Boundary terms in a cluster bound for the extended Hubbard model on the chain at n = 1

Spin-½ electrons move on an infinite one-dimensional lattice. The bonds are j–(j+1). Each site has two bonds.

  H = Σ_bonds [−t T_ij + V q_i q_j] + Σ_sites (U/2) q_i²,

with T_ij = Σ_σ (c†_iσ c_jσ + h.c.) and q_i = n_i − 1. Here t = 1, V = 3 and U = 2. There is n = 1 electron per site, and e is the ground-state energy per site.

Take 6 consecutive sites, numbered 1 to 6. Which equalities between the means of equivalent operators raise its lower bound on e most, starting from equal weights?

Bounds are rounded outwards (lower ones down, upper ones up). Gaps and percentages come from the printed numbers.

Averaging a ground state over the lattice's symmetries keeps its energy and gives equivalent terms equal means. So if a cluster operator h has the same total coefficient, for each type of term, as one cell of H, then e = ⟨h⟩, which is at least the lowest level λ of h over all sectors of particle number and Sᶻ. Particle–hole symmetry makes a chemical potential unnecessary. A cluster's means refer to the lowest state of h, or to a mixture if there are several. The cluster has the bonds 12 23 34 45 56. Equal weights give
  h = −0.2(T_12 + T_23 + T_34 + T_45 + T_56) + (1/6)(q_1² + q_2² + q_3² + q_4² + q_5² + q_6²) + 0.6(q_1 q_2 + q_2 q_3 + q_3 q_4 + q_4 q_5 + q_5 q_6),
and e ≥ −2.34674. The largest sector has 400 states. Some of the means that should agree are (uncertified)
  q_1² 0.897, q_2² 0.871, q_3² 0.918;
  T_12 0.923, T_23 0.502, T_34 0.626;
  q_1 q_2 −0.865, q_2 q_3 −0.815, q_3 q_4 −0.884.

Upper bounds come from trial states. Uncorrelated sites, filled at random so as to minimize just the on-site terms, have energy 0. A Hartree–Fock state in a doubled cell (densities that differ by up to 1.85 on equivalent sites) gives e ≤ −2.27767. A matrix-product state of bond dimension 16 gives e ≤ −2.28009. A gap is the distance from a lower bound to −2.28009, relative to the energy 2.28009 gained over the uncorrelated sites.

If operators F and G are equivalent in the lattice, a multiple of F − G may be added to h, and the best one forces ⟨F⟩ = ⟨G⟩. Below, operators are averaged over the permutations generated by (1 6)(2 5)(3 4). We write P_ij = c†_i↑ c†_i↓ c_j↓ c_j↑ + h.c., Y_ij = Σ_σ (c†_iσ c_jσ + h.c.)(n_i,−σ − n_j,−σ)² and R_kij = c†_k↑ c†_k↓ (c_i↓ c_j↑ + c_j↓ c_i↑) + h.c. For the five types of operator whose means disagree most, among simple ones on up to three orbitals, imposing just the most violated relation gives
  Y_12 − Y_23, with mean 0.448: e ≥ −2.32138;
  T_12 − T_23, with mean 0.421: e ≥ −2.32269;
  q_3² T_56 − q_2² T_45, with mean 0.389: e ≥ −2.32370;
  q_3² T_12 − q_1² T_23, with mean 0.371: e ≥ −2.32743;
  q_2² T_56 − q_1² T_45, with mean 0.342: e ≥ −2.32785.
Each step below makes such trials and keeps the best, reoptimizing all coefficients.
step | F | G | ⟨F⟩, ⟨G⟩ before | both after | lower bound | its rise as a share of the starting gap
1 | Y_12 | Y_23 | 0.900, 0.452 | 0.622 | −2.32138 | 38%
2 | q_2 q_5 | q_1 q_4 | −0.783, −0.853 | −0.846 | −2.30211 | 29%
3 | q_1² | q_3² | 0.962, 0.890 | 0.917 | −2.28638 | 24%
4 | T_25 | T_14 | −0.051, −0.089 | −0.070 | −2.28616 | 0.3%
5 | q_1² T_34 | q_2² T_45 | 0.524, 0.516 | 0.518 | −2.28584 | 0.5%
6 | q_1² T_45 | q_2² T_56 | 0.519, 0.512 | 0.516 | −2.28565 | 0.3%
7 | P_34 | P_23 | 0.073, 0.051 | 0.055 | −2.28552 | 0.2%
8 | R_235 | R_346 | −0.020, −0.032 | −0.024 | −2.28547 | 0.1%
9 | R_213 | R_324 | 0.131, 0.127 | 0.129 | −2.28546 | 0.02%

At step 2 the largest mismatch, 0.164 between q_1² T_23 and q_2² T_34, would have gained 0.00486, against 0.01927 for the one kept. Steps 1, 2, 4, 5, 6, 7, 8 and 9 bring in operators that h did not contain. Rounded to three decimals, the final certificate adds to h
  0.081(Y_12 − Y_23) + 0.788(q_2 q_5 − q_1 q_4) − 0.034(q_1² − q_3²) + 0.017(T_25 − T_14) + 0.106(q_1² T_34 − q_2² T_45) + 0.046(q_1² T_45 − q_2² T_56) + 0.01(P_34 − P_23) + 0.009(R_235 − R_346) + 0.003(R_213 − R_324).
With 0, 1, 2, … electrons the lowest levels are about 4.00, 1.76, −0.11, −1.21, −2.02, −2.275, −2.285, −2.275, −2.02, −1.21, −0.11, 1.76, 4.00. The proved minimum gives e ≥ −2.28547. A separate certificate, not shown, has less rounded coefficients, and its own minimum over all particle numbers gives −2.28546.

Optimizing the weights of H's terms imposes 6 relations and gives −2.28556. Whole families, with S_i the spin at i, X_ij = Σ_σ (c†_iσ c_jσ + h.c.)(n_i,−σ − ½) and S_ij = ½ c†_i σ c_j + h.c. (σ being the Pauli matrices), add to that:
family | more relations | lower bound | share of that gap closed
+ q_k² S_i·S_j | 14 | −2.28513 | 7.9%
+ q_k² T_ij | 9 | −2.28516 | 7.3%
+ X_ij | 4 | −2.28533 | 4.2%
+ q_i² q_j² | 4 | −2.28541 | 2.7%
+ q_k T_ij | 5 | −2.28541 | 2.7%
+ S_k·S_ij | 5 | −2.28546 | 1.8%
+ S_i·S_j | 4 | −2.28547 | 1.6%
+ Y_ij | 3 | −2.28548 | 1.5%
+ P_ij | 4 | −2.28548 | 1.5%
+ q_i q_j | 2 | −2.28551 | 0.9%
+ R_kij | 5 | −2.28554 | 0.4%
+ the families on up to two orbitals together | 22 | −2.28508 | 8.8%
+ the families on up to three orbitals together | 60 | −2.28508 | 8.8%
The first eight families' largest mismatches at the optimized weights are q_3² S_4·S_5 −0.026 against q_1² S_2·S_3 −0.027; q_1² T_23 0.525 against q_3² T_45 0.518; X_31 −0.030 against X_13 −0.032; q_2² q_4² 0.846 against q_1² q_3² 0.845; q_1 T_24 0.073 against q_3 T_46 0.071; S_3·S_26 0.008 against S_2·S_15 0.007; S_2·S_3 −0.0298 against S_1·S_2 −0.0303; Y_12 0.543 against Y_23 0.540.
The family T_ij, with one relation, gains next to nothing alone and has no row. The last row took 0.7 s from a warm start, and the nine chosen relations reach 99.4% of its gain over their starting point.

The gap 0.00499 of the best bound splits among the terms of H by the difference of their uncertified means:
term | coefficient per site | mean in the bound | in the best trial state | part of the gap
q_i² | 1 | 0.91774 | 0.92405 | 0.0063
T_ij | −1 | 0.57512 | 0.54876 | 0.0264
q_i q_j | 3 | −0.87590 | −0.88513 | −0.0277

Result: −2.28508 ≤ e ≤ −2.28009, a gap of 0.22%. The lower bound comes from adding the families on up to two orbitals together, by a separate certificate that is not shown.